Blume–Capel model on the 1/5-depleted square lattice, with J₁, J₁′, J₂′ and D

The infinite 1/5-depleted square lattice consists of the integer points (x, y) with x + 2y not divisible by 5, with metric R² = x² + y². Each site has a spin S = 0 or ±1, and H = Σ J SᵢSⱼ + Σ D Sᵢ², counting each pair once, with couplings labelled by symmetry class.

class | R² | example | pairs per site
1 | 1 | (1,0) to (2,0) | 1
1′ | 1 | (0,1) to (1,1) | 1/2
2′ | 2 | (1,0) to (2,1), ends share 2 class-1 neighbours | 1/2

Bound the ground-state energy per site, E₀, for (J₁, J₁′, J₂′, D) = (5, −1, 1, 1), (−4, 2, 1, 1) and (3, 2, 1, 2).

With spatial averages Q = ⟨S²⟩ and C = ⟨SᵢSⱼ⟩, the energy per site is E = J₁C₁ + (1/2)J₁′C₁′ + (1/2)J₂′C₂′ + DQ. An inequality that holds in every state of a small cluster can be averaged over all the cluster's symmetry images. That makes it a linear constraint on these moments in any configuration, periodic or not. Below, a, b, c, … are the values on a cluster's sites, in order, and brackets give the classes of their pairs. Each step adds a constraint that the last optimum violates, and minimizes E again. The steps were picked from a wider search, with the final certificate known.

For (5, −1, 1, 1), E = Q + 5C₁ − (1/2)C₁′ + (1/2)C₂′. Term by term, E ≥ −6 at the moments (Q, C₁, C₁′, C₂′) = (0, −1, 1, −1).
On the pair a (0,1), b (1,1) [in class 1′], the integer N = a−b has ⟨N⟩ = 0 and ⟨N²⟩ = 2Q − 2C₁′, so N(N−1) ≥ 0 gives L₁ = Q − C₁′ ≥ 0. It was −1 at the last optimum; now linear programming gives E ≥ −11/2 at (0, −1, 0, −1).
On (1,0), (2,1) [in class 2′], a² + b² + 2ab ≥ 0 in all 3² states, so L₂ = Q + C₂′ ≥ 0. It was −1; now E ≥ −5 at (0, −1, 0, 0).
On (1,0), (2,0) [in class 1], a² + ab ≥ 0 in all 3² states, so L₃ = Q + C₁ ≥ 0. It was −1, but (1, −1, 1, −1) still reaches −5.
On the right triangle a (1,0), b (2,0), c (1,1) [ab, ac in class 1; bc in 2′], ab + ac + bc ≥ −1 in all 3³ states, so L₄ = 1 + 2C₁ + C₂′ ≥ 0. It was −2; now E ≥ −4 at (1, −1, 1, 1).
The certificate is E + 4 = (1/2)L₁ + (1/2)L₃ + (1/2)L₄ + (7/2)(1 + C₁), in which no term is negative. From above, a search of periodic cells suggests S = −1 where 2x − y ≡ 1, 4 mod 5; otherwise S = +1 (4-site cell). Per cell SᵢSⱼ sums to −4 over 4, 2 over 2 and 2 over 2 pairs, which matches the optimum, so E₀ = −4.
Relative to the ordering energy (a uniformly random configuration’s energy minus this one’s), 2/3 + 4 = 14/3, the gap went 43%, 32%, 21%, 21%, 0, and dropping one constraint reopens it to 11% (L₃) or 21% (L₄). Dropping just L₁ costs nothing. For general couplings the multipliers are −J₁′/2 on L₁, (J₁′ + 2D)/2 on L₃, J₂′/2 on L₄ and (2J₁ − J₁′ − 2J₂′ − 2D)/2 on (1 + C₁). Varying J₂′ alone, the proof holds for 0 ≤ J₂′ ≤ 9/2.

For (−4, 2, 1, 1), E = Q − 4C₁ + C₁′ + (1/2)C₂′. With L₁ to L₄, E ≥ −5 at (0, 1, −1, 0).
On the sites of L₃, (a−b)(a−b−1) ≥ 0 gives L₅ = Q − C₁ ≥ 0. It was −1; now E ≥ −9/2 at (1, 1, −1, −1).
On the sites of L₄, (2a−b−c)(2a−b−c−1) ≥ 0 gives L₆ = 3Q − 4C₁ + C₂′ ≥ 0. It was −2; now E ≥ −7/2 at (1, 1, −1, 1).
The certificate is E + 7/2 = (1/2)L₆ + (1/2)(1 − Q) + 2(1 − C₁) + (1 + C₁′). Take S = −1 where 3x + y ≡ 1, 2, 8, 9 mod 10; otherwise S = +1 (8-site cell). Per cell SᵢSⱼ sums to 8 over 8, −4 over 4 and 4 over 4 pairs, which matches the optimum, so E₀ = −7/2.
Relative to the ordering energy, 2/3 + 7/2 = 25/6, the gap went 36%, 24%, 0, and dropping one constraint reopens it to 24% (L₆). The simpler choice of S = +1 everywhere has moments (1, 1, 1, 1), so the certificate's nonzero term is 1 + C₁′ = 2, and it lies 2 above the lower bound.

For (3, 2, 1, 2), E = 2Q + 3C₁ + C₁′ + (1/2)C₂′. With L₁ to L₆, E ≥ −3/2 at (1/3, −1/3, −1, −1/3).
The certificate is E + 3/2 = 2L₃ + (1/2)L₄ + (1 + C₁′). Take S = −1 where x + y ≡ 0 mod 2; otherwise S = +1 (8-site cell). Per cell SᵢSⱼ sums to −8 over 8, −4 over 4 and 4 over 4 pairs, and the moments are (1, −1, −1, 1), so E₀ = −3/2.
Relative to the ordering energy, 4/3 + 3/2 = 17/6, dropping one constraint reopens the gap to 71% (L₃) or 35% (L₄). The simpler choice of S = −1 where 2x − y ≡ 1, 4 mod 5; otherwise S = +1 (4-site cell) has moments (1, −1, 1, 1), so the certificate's nonzero term is 1 + C₁′ = 2, and it lies 2 above the lower bound.

The searches whose results were kept took 0.1 s.